Hydrogen in a lens-shaped cavity and an electric field

Hard paraboloids keep an electron to r + z < 8 and r − z < 12, with H = −½∇² − 1/r − 0.05z, in atomic units. Enclose E, the lowest level with L_z = 2, in the 3D continuum.

Bounds are rounded outwards (lower ones down, upper ones up), as are the least and greatest ratios before they are added. Gaps come from the printed numbers.

The cavity runs from z = −6 to 4, so the free atom gives E ≥ −1/18 − 0.2.

With ξ = r + z, η = r − z and ψ = (x + iy)² f(ξ)g(η), r(H − ε)ψ/ψ = α(ξ) + β(η) − 1, where
  αf = −ξf″ − 3f′ + (−0.0125ξ² − ½εξ)f,
  βg = −ηg″ − 3g′ + (0.0125η² − ½εη)g.
For positive f and g that vanish at the wall, min α + min β ≥ 1 proves E ≥ ε, and max α + max β ≤ 1 proves E ≤ ε, since (H − ε)ψ/ψ then has one sign (Barta). Put ξ = 8t in f and η = 12t in g, with derivatives in t from now on. When a quotient's numerator and denominator are expanded in t^j(1 − t)^(n − j), it is a weighted mean of the ratios of their coefficients.

At ε = 0.1:
  αf = −0.125t f″ − 0.375f′ − (0.4t + 0.8t²)f, and a finite α needs f″(1) = −3f′(1),
  f = (1 − t)(8 − 3t + 2t² − 5t³ + 2t⁴) = 8 − 11t + 5t² − 7t³ + 7t⁴ − 2t⁵,
  α = (4.125 − 4.075t + 7.05t² − 7.15t³ + 0.4t⁴ + 3.2t⁵ − 1.6t⁶)/(8 − 3t + 2t² − 5t³ + 2t⁴),
  with ratios 4.125/8 ≈ 0.5156, 20.675/45 ≈ 0.4594, 48.55/107 ≈ 0.4537, 62.8/133 ≈ 0.4722, 42.375/89 ≈ 0.4761, 15.125/30 ≈ 0.5042, 1.95/4 ≈ 0.4875.
  6βg = −0.5t g″ − 1.5g′ − (3.6t − 10.8t²)g, and a finite β needs g″(1) = −3g′(1),
  g = (1 − t)(16 − 31t + 24t² − 8t³ + t⁴) = 16 − 47t + 55t² − 32t³ + 9t⁴ − t⁵,
  β = (70.5 − 207.1t + 374.9t² − 438.7t³ + 288t⁴ − 90t⁵ + 10.8t⁶)/[6(16 − 31t + 24t² − 8t³ + t⁴)],
  with ratios 70.5/96 ≈ 0.7344, 215.9/390 ≈ 0.5536, 396.9/654 ≈ 0.6069, 399.9/588 ≈ 0.6801, 207.8/306 ≈ 0.6791, 57/90 ≈ 0.6333, 8.4/12 ≈ 0.7000.
Since 0.453 + 0.553 > 1, E ≥ 0.1.

At ε = 0.15:
  αf = −0.125t f″ − 0.375f′ − (0.6t + 0.8t²)f,
  f = (1 − t)(7 − t² − 4t³ + 2t⁴) = 7 − 7t − t² − 3t³ + 6t⁴ − 2t⁵,
  α = (2.625 − 0.575t + 3.65t² − 8.15t³ + 3.2t⁴ + 2t⁵ − 1.6t⁶)/(7 − t² − 4t³ + 2t⁴),
  with ratios 2.625/7 ≈ 0.375, 15.175/42 ≈ 0.361, 40.15/104 ≈ 0.386, 53.2/132 ≈ 0.403, 34.275/89 ≈ 0.385, 11.425/30 ≈ 0.381, 1.15/4 ≈ 0.288.
  6βg = −0.5t g″ − 1.5g′ − (5.4t − 10.8t²)g,
  g = (1 − t)(12 − 15t − 2t² + 14t³ − 9t⁴ + 2t⁵) = 12 − 27t + 13t² + 16t³ − 23t⁴ + 11t⁵ − 2t⁶,
  β = (40.5 − 76.3t + 79.1t² − 6.7t³ − 145.2t⁴ + 199.8t⁵ − 108t⁶ + 21.6t⁷)/[6(12 − 15t − 2t² + 14t³ − 9t⁴ + 2t⁵)],
  with ratios 40.5/72 ≈ 0.563, 207.2/414 ≈ 0.500, 471.8/960 ≈ 0.491, 661.8/1194 ≈ 0.554, 510.5/882 ≈ 0.579, 221/396 ≈ 0.558, 50.4/102 ≈ 0.494, 4.8/12 ≈ 0.400.
Since 0.41 + 0.58 < 1, E ≤ 0.15.

Polynomials fitted to flatten α and β do better, and are checked exactly. Numerical solutions guide the fits and each ε. The ranges are taken at ε ≈ E, and gaps are relative to the rise 0.183 above the free level.
degree | range of α | range of β | lower | upper | relative gap | seconds
2 | 0.41 | 1.7 | −0.01 | 0.54 | 3.0 | 0.1
3 | 0.15 | 0.22 | 0.08 | 0.22 | 0.77 | 0.2
4 | 0.073 | 0.11 | 0.112 | 0.164 | 0.28 | 0.2
6 | 0.0015 | 0.0061 | 0.1268 | 0.1288 | 0.011 | 0.2
8 | 8.0e-6 | 4.6e-4 | 0.12771 | 0.12783 | 6.6e-4 | 0.2
11 | 2.1e-8 | 1.7e-6 | 0.12776996 | 0.12777040 | 2.4e-6 | 0.2
15 | 2.1e-12 | 3.0e-10 | 0.127770181513 | 0.127770181593 | 4.4e-10 | 0.3
α and β approach the separation constants 0.4225 and 0.5775 (uncertified).

Varying the coefficient of z:
coefficient of z | lower | upper
0.05 | 0.016701 | 0.016702
0 | 0.088343 | 0.088344
−0.05 | 0.127770 | 0.127771
−0.1 | 0.136555 | 0.136556
E is concave in that coefficient, so at −0.05 the chords give −0.79 ≤ ⟨z⟩ ≤ −0.17.